Raising a 2-RDM bound without knowing the answer: 10 electrons in 8 orbitals of the molecule N=C=C=NCl with its N1–C2 bond stretched to 2.25 Å

The molecule C₂HClN₂ (SMILES N=C=C=NCl, with its heavy atoms numbered from the left), with its N1–C2 bond stretched from 1.22 to 2.25 Å. It lies in the xy plane. Bond lengths in Å: C2–C3 1.29. We keep 10 electrons in 8 localized RHF/6-31G orbitals, and freeze the other 34. Filled in the mean field: 1 = σ(C2–C3), 2 = sp(N4), 3 = s(N1), 4 = pz(N1), 5 = π(C2–C3). Empty: 6 = pz(C2), 7 = π*(C2–C3), 8 = σ*(C2–C3).

H = Σ h_pq E_pq + ½ Σ (pq|rs)(E_pq E_rs − δ_qr E_ps), where E_pq = a_p†a_q + b_p†b_q, and a and b annihilate up and down electrons. Our bounds are for this finite model, defined by these rounded integrals, with h_pq = h_qp, (pq|rs) = (qp|rs) = (rs|pq) and all others zero. Repulsion integrals under 8 were replaced by their mean field. All energies are in millihartree.
h11 = −4069, h22 = −2929, h33 = −3621, h44 = −3152, h55 = −3205, h66 = −3025, h77 = −2925, h88 = −2654, h12 = 19, h13 = −6, h17 = 19, h18 = 21, h23 = 8, h25 = 74, h27 = −67, h28 = 6, h35 = 29, h37 = −28, h38 = −31, h46 = 20, h57 = 3, h78 = −9
(11|11) = 766, (11|22) = 253, (11|33) = 193, (11|44) = 184, (11|55) = 528, (11|66) = 507, (11|77) = 521, (11|88) = 702, (22|22) = 783, (22|33) = 113, (22|44) = 110, (22|55) = 260, (22|66) = 205, (22|77) = 279, (22|88) = 253, (33|33) = 754, (33|44) = 628, (33|55) = 193, (33|66) = 239, (33|77) = 207, (33|88) = 209, (44|44) = 650, (44|55) = 183, (44|66) = 230, (44|77) = 195, (44|88) = 199, (55|55) = 466, (55|66) = 419, (55|77) = 470, (55|88) = 516, (66|66) = 585, (66|77) = 450, (66|88) = 531, (77|77) = 497, (77|88) = 534, (88|88) = 700
(15|15) = 69, (16|16) = 34, (17|17) = 27, (18|18) = 143, (27|27) = 22, (34|34) = 107, (46|46) = 11, (56|56) = 14, (57|57) = 137, (58|58) = 29, (67|67) = 18, (68|68) = 37, (78|78) = 43
(11|12) = 8, (11|13) = 8, (11|17) = −8, (11|18) = −12, (11|27) = 36, (11|28) = 13, (11|37) = −14, (11|38) = −9, (11|46) = 29, (11|57) = −11, (22|18) = −35, (22|25) = −11, (22|27) = −87, (22|28) = −32, (22|37) = −8, (22|46) = 11, (22|57) = −58, (22|78) = 15, (33|18) = 22, (33|27) = 12, (33|37) = 39, (33|38) = 19, (33|46) = −51, (33|57) = 40, (44|18) = 20, (44|27) = 11, (44|37) = 29, (44|38) = 15, (44|46) = −55, (44|57) = 36, (55|18) = −11, (55|27) = 28, (55|37) = −13, (55|46) = 22, (55|57) = −15, (66|12) = 8, (66|15) = 8, (66|18) = 95, (66|25) = 13, (66|27) = 33, (66|28) = 12, (66|37) = −8, (66|46) = 34, (66|57) = 98, (66|78) = −8, (77|27) = 27, (77|37) = −13, (77|46) = 24, (88|12) = 8, (88|27) = 37, (88|28) = 12, (88|37) = −14, (88|38) = −8, (88|46) = 30, (88|57) = 8
(15|57) = 12, (15|78) = 49, (16|68) = 33, (17|58) = 27, (18|25) = 15, (18|57) = 106, (25|57) = 20, (27|57) = 9, (34|36) = −13, (56|67) = 14

We want a good lower bound on the energy E of the lowest singlet, and will compare with a trial state only at the end. The variational 2-RDM (two-electron reduced density matrix) lower bound, or bootstrap, is a semidefinite program. Its unknowns are the one- and two-body moments (expectation values), and it minimizes ⟨H⟩ under conditions that the true state meets. The moments that it finds, the minimizer, need not be those of any state. They can be taken real, and averaged over spin rotations and the changes of orbitals' signs that leave H unchanged. We start with the sum rules ⟨N⟩ = 10, ⟨E_pq N⟩ = 10⟨E_pq⟩ and ⟨S²⟩ = 0, and with ⟨O†O⟩ ≥ 0 for every O that removes two electrons (the P condition), adds two (Q) or moves one (G). At each step we try further conditions, going on to larger ones, up to a limit, if none gains much. We shortlist them by their results, and from that list keep the cheapest that gains at least nine tenths as much as the best.

For orbital 1, say, α1 = a1†a1, β1 = b1†b1, α1′ = 1 − α1, n1 = E11, m1 = 2 − n1, S1 is its spin, and z1, s1 and d1 project on zero, single and double occupation. Numbers are computed in floating point unless they are called proved. Proved bounds are rounded outwards. Unproved energies and gains can be off by 1 in their last digit, as we round them so that they add up. Working uses the printed numbers, an expectation value given without working uses the unrounded moments, and a 0 may be a small number rounded.

Step 1. P, Q and G give −20351.962. We show a few of the moments, rounded, in units of 10⁻⁴.
moment | meaning | minimizer
n7 | electrons in π*(C2–C3) | 596
m5 | holes in π(C2–C3) | 592
m1 | holes in σ(C2–C3) | 119
m5n7 | holes in π(C2–C3) times electrons in π*(C2–C3) | 1106
m1n8 | holes in σ(C2–C3) times electrons in σ*(C2–C3) | 173
m5n8 | holes in π(C2–C3) times electrons in σ*(C2–C3) | 98
S7·S8 | spin correlation of π*(C2–C3) and σ*(C2–C3) | −37
S1·S5 | spin correlation of σ(C2–C3) and π(C2–C3) | −35
S1·S8 | spin correlation of σ(C2–C3) and σ*(C2–C3) | −33
E75² | a pair from π(C2–C3) to π*(C2–C3) | −3107
E81E75 | electrons from σ(C2–C3) to σ*(C2–C3) and from π(C2–C3) to π*(C2–C3) | −1456
E81² | a pair from σ(C2–C3) to σ*(C2–C3) | −957

Erdahl's T1 condition is ⟨O†O + OO†⟩ ≥ 0 for any sum O of products of three annihilators. The three-body terms cancel. T2 is like T1, but for products of a creator followed by two annihilators. The negative eigenvalues of the whole T1 matrix, over spin orbitals, add up to −214 in those units, with most weight on products of the orbitals 158 (16%), 178 (10%), 157 (8%) and 118 (8%). Those of T2 add up to −1319, led by 1†17 (4%), 1†15 (4%), 7†18 (4%) and 1†18 (3%).

To find the numbered tests, we scan thousands of simple inequalities at the minimizer, and pick a few that it breaks, favouring short ones with a large estimated gain.

(1) The spin of π*(C2–C3) can couple to σ(C2–C3) only while that holds one electron, and S1·S7 is −¾ in a singlet and ¼ in a triplet. So S1·S7 ≤ ¼ s1.
⟨¼ s1 − S1·S7⟩ = ¼(54) − 23 = −9.5, which is impossible.

(2) W = 3 S1·S5 + 2 S1·S8 vanishes unless σ(C2–C3) has an unpaired electron. If only orbital 5 has one too, W ≥ −9/4, and if only 8 has, W ≥ −3/2. If both have, W is 5/4 in the quartet and −5/4 ± ½√7 in the doublets. So, rounding down, W ≥ −(21/8) s1.
⟨(21/8) s1 + 3 S1·S5 + 2 S1·S8⟩ = (21/8)(54) + 3(−35) + 2(−33) = −29.25, which is impossible.

(3) An odd number of electrons in σ(C2–C3), π(C2–C3) and σ*(C2–C3) leaves a net spin. With Y = m1 + m5 − n8 − 1 and T = S1 + S5 + S8, Y + 2Tz is odd, so its square is at least 1, and averaging over rotations gives 3Y² + 4T² ≥ 3.
⟨Y²⟩ = ⟨1 − m1 − m5 + 3 n8 + 2 z1 + 2 z5 + 2 d8 + 2 m1m5 − 2 m1n8 − 2 m5n8⟩ = 10000 − 119 − 592 + 3(115) + 2(32) + 2(258) + 2(27) + 2(95) − 2(173) − 2(98) = 9916
⟨T²⟩ = ⟨¾ s1 + ¾ s5 + ¾ s8 + 2 S1·S5 + 2 S1·S8 + 2 S5·S8⟩ = ¾(54) + ¾(76) + ¾(60) + 2(−35) + 2(−33) + 2(21) = 48.5
⟨3Y² + 4T² − 3⟩ = 3(9916) + 4(48.5) − 30000 = −58, which is impossible.

Braces limit O to some orbitals. Three sets in braces give the orbitals for each of O's three factors. Doublet or quartet limits O to that spin. We can ask that a few orbitals have a positive reduced density matrix, with only the electron numbers and spins that the other orbitals can complete. Its higher moments are new unknowns, shared with any other condition on those orbitals.
A condition's cost is its number of Lagrange multipliers: one for an equation or inequality, and r(r + 1)/2 for each spin block with r rows, which makes 6304 for P, Q and G. Its least eigenvalue is that of its matrix at the current minimizer, in the moments' units, with a row for each distinct product of operators. Its gain is the rise in the bound when we add it and solve again. A density matrix has a row for each allowed state. Higher moments are chosen to make the least eigenvalue as large as possible, even where kept conditions share them.
To search for good orbitals for a type of condition, we estimate the gains of many choices, solve with up to three of the most promising, and list the best. Other candidates may just take the orbitals of a numbered test. In all we solve with 12 conditions, and list 8.
condition | cost | least eigenvalue | gain
(3) alone | 1 | – | 0.013
quartet T2 on {1,7,8}†{1,8}{5,8} | 45 | −6.3 | 0.320
(1) for every choice of orbitals | 56 | – | 0.148
density matrix of {1,5,8} | 105 | −0.85 | 0.578
T2 on {1,8}†{1,8}{5,7} | 172 | −14 | 0.669
T1 on {1,5,6,8} | 220 | −8.4 | 0.214
(2) for every choice of orbitals | 336 | – | 0.186
density matrices of all pairs | 420 | −4.8 | 0.188
We keep T2 on {1,8}†{1,8}{5,7}, and the bound rises to −20351.293.

Step 2. From here on we mostly pick moments that have changed a lot, or that a test below depends on.
moment | meaning | last minimizer | minimizer
d8 | σ*(C2–C3) doubly occupied | 27 | 24
m4 | holes in pz(N1) | 16 | 4
S4·S5 | spin correlation of pz(N1) and π(C2–C3) | −8 | 0
E71² | a pair from σ(C2–C3) to π*(C2–C3) | −68 | −204
E15E87 | electrons from π(C2–C3) to σ(C2–C3) and from π*(C2–C3) to σ*(C2–C3) | −31 | −40

The negative eigenvalues of T1 add up to −114, led by 118 (13%), 158 (12%), 577 (9%) and 188 (9%). Those of T2 add up to −594, led by 7†18 (7%), 5†18 (5%), 8†57 (4%) and 5†57 (4%).

(4) This tests the amplitude for moving two electrons from π(C2–C3) and π*(C2–C3) to σ(C2–C3) and σ*(C2–C3) with the T1 operators u = a1a8b8, v = a1a6b6 and w = a5b7a8, writing (u,v) for ⟨u†v + vu†⟩.
(u,u) = ⟨α1α8β8 + α1′α8′β8′⟩ = ⟨½ m1 + d8 − ½ m1n8⟩ = ½(122) + 24 − ½(166) = 2
(v,v) = ⟨α1α6β6 + α1′α6′β6′⟩ = ⟨½ m1 + d6 − ½ m1n6⟩ = ½(122) + 11 − ½(23) = 60.5
(w,w) = ⟨α5β7α8 + α5′β7′α8′⟩ = ⟨½ m5 − ¼ m5n7 − ¼ m5n8 + ¼ n7n8 − ⅓ S5·S7 + ⅓ S5·S8 − ⅓ S7·S8⟩ = ½(576) − ¼(1069) − ¼(92) + ¼(89) − ⅓(−34) + ⅓(16) − ⅓(−30) ≈ 47
(u,v) = ⟨a8†b8†b6a6⟩ = ⟨½ E86²⟩ = ½(26) = 13
(u,w) = ⟨−a1†b8†b7a5⟩ = ⟨−⅓ E15E87 − ⅙ E85E17⟩ = −⅓(−40) − ⅙(−9) ≈ 14.8
(v,w) = 0
For O = 5u − v − w, (O,O) = 25(2) + 60.5 + 47 − 10(13) − 10(14.8) + 2(0) = −120.5, which is impossible.

We solve with 15 conditions, and list 11.
condition | cost | least eigenvalue | gain
(4) alone | 1 | – | 0.119
(4) with any coefficients | 6 | −5.2 | 0.127
density matrix of {1,5,8} | 105 | −0.40 | 0.160
doublet T1 on {1,5,7,8} | 210 | −6.7 | 0.109
quartet T1 on {1,2,3,5,7,8} | 210 | −1.3 | 0.036
doublet T1 on {1,6}{1,5,6}{5,6,7,8} | 300 | −8.0 | 0.358
quartet T2 on {1,5,6,7}†{1,6,7,8}{5,6,7,8} | 820 | −7.4 | 0.229
T1 on {1,2,5,6,8} | 875 | −5.3 | 0.167
density matrices of {1,5,6,8} and {1,5,7,8} | 1804 | −0.35 | 0.760
quartet T2 on {1,2,5,6,7,8}†{1,6,7,8}{5,6,7,8} | 1830 | −8.2 | 0.404
T1 on {1,2,3,5,6,8} | 2695 | −5.3 | 0.168
We keep the density matrices of {1,5,6,8} and {1,5,7,8}, and the bound rises to −20350.533.

Step 3.
moment | meaning | last minimizer | minimizer
n6 | electrons in pz(C2) | 22 | 16
m1m5 | holes in σ(C2–C3) times holes in π(C2–C3) | 93 | 71
n7n8 | electrons in π*(C2–C3) times electrons in σ*(C2–C3) | 89 | 70
E71² | a pair from σ(C2–C3) to π*(C2–C3) | −204 | −230
E51E87 | electrons from σ(C2–C3) to π(C2–C3) and from π*(C2–C3) to σ*(C2–C3) | −273 | −266

The negative eigenvalues of T1 add up to −6, led by 577 (16%), 277 (12%), 158 (11%) and 558 (6%). Those of T2 add up to −83, led by 5†57 (5%), 1†28 (5%), 7†57 (4%) and 7†58 (3%).

T2′ extends T2 by letting each of its two squares add its own single annihilators, on any of the same orbitals, to O. Occupation probabilities are only the diagonal of a density matrix: each pattern of up and down electrons on the orbitals gets a nonnegative probability. Three-positivity is ⟨O†O⟩ ≥ 0 for every O with terms of degree one and three, with the three-body moments as new unknowns.
We solve with 17 conditions, and list 12.
condition | cost | least eigenvalue | gain
occupation probabilities of {6,7,8} | 36 | 0.02 | 0.000
density matrices of all pairs | 420 | −0.01 | 0.000
density matrices of {2,4,6}, {4,5,6}, {4,6,7} and {6,7,8} | 420 | −0.04 | 0.009
T1 on {1,2,5,7,8} | 875 | −0.37 | 0.005
three-positivity on {4,5,6} | 1094 | −0.42 | 0.004
quartet T2 on {1,2,5,6,7,8}†{1,6,7,8}{5,6,7,8} | 1830 | −0.53 | 0.015
T2 on {1,2,5,7,8}†{5,8}{1,2,5,7} | 3480 | −0.47 | 0.019
T1 on {1,2,3,5,6,7,8} | 6958 | −0.77 | 0.025
T2 on {1,2,5,7,8}†{1,2,5,7}{1,2,5,7,8} | 8535 | −1.5 | 0.032
T2′ on {1,2,5,7,8} | 10455 | −3.3 | 0.055
all of T1 | 15792 | −0.84 | 0.029
T2 on {1,2,5,6,7,8}†{1,2,5,7}{1,5,6,7,8} | 20961 | −1.7 | 0.052
The last addition has cut the gain of quartet T2 on {1,2,5,6,7,8}†{1,6,7,8}{5,6,7,8} from 0.404 to 0.015. We keep T2′ on {1,2,5,7,8}, and the bound rises to −20350.478.

We stop here, as the conditions' gains have become small next to their total so far.

How much is still missing? The bound has risen by 1.484, while the sum of T2's negative eigenvalues, in units of 10⁻⁴, has gone from −1319 to −38. But that sum can't see what T2 itself misses, so a small one doesn't mean a small gap. To know, we need an upper bound.
A configuration lists the number of electrons in each orbital. The upper bound comes from a trial state, here the lowest singlet eigenvector, at −20350.372. Its main configurations, with their weights rounded down, are 22222000 96.5%, 22220020 2.4%, 12221011 0.63%, 02222002 0.19%, 21221020 0.05%, 02222200 0.03%. So the gap was 1.590 and is now 0.106, with 93% of it closed.

These three additions cost 12431. Leaving out each addition in turn would lose 0.000, 0.133 and 0.055. So T2 on {1,8}†{1,8}{5,7} could now be dropped. For comparison, P, Q and G would leave 0.505 with all of T1 at a cost of 15792, or 0.015 with all of T2′ at a cost of 164856.

For the conditions that we kept, the Lagrange multipliers write H as a constant plus terms with nonnegative expectation values (a sum-of-squares certificate, too long to print). Rounding them and the trial state, checking in exact arithmetic and rounding the result outwards proves −20350.479 ≤ E ≤ −20350.372.
Evaluating the certificate in the trial state shows where the remaining gap is, rounded so as to add up: 0.009 in P, 0.025 in Q, 0.040 in G, 0.014 in the density matrices of {1,5,6,8} and {1,5,7,8} and 0.018 in T2′ on {1,2,5,7,8}. The other condition has under 0.001.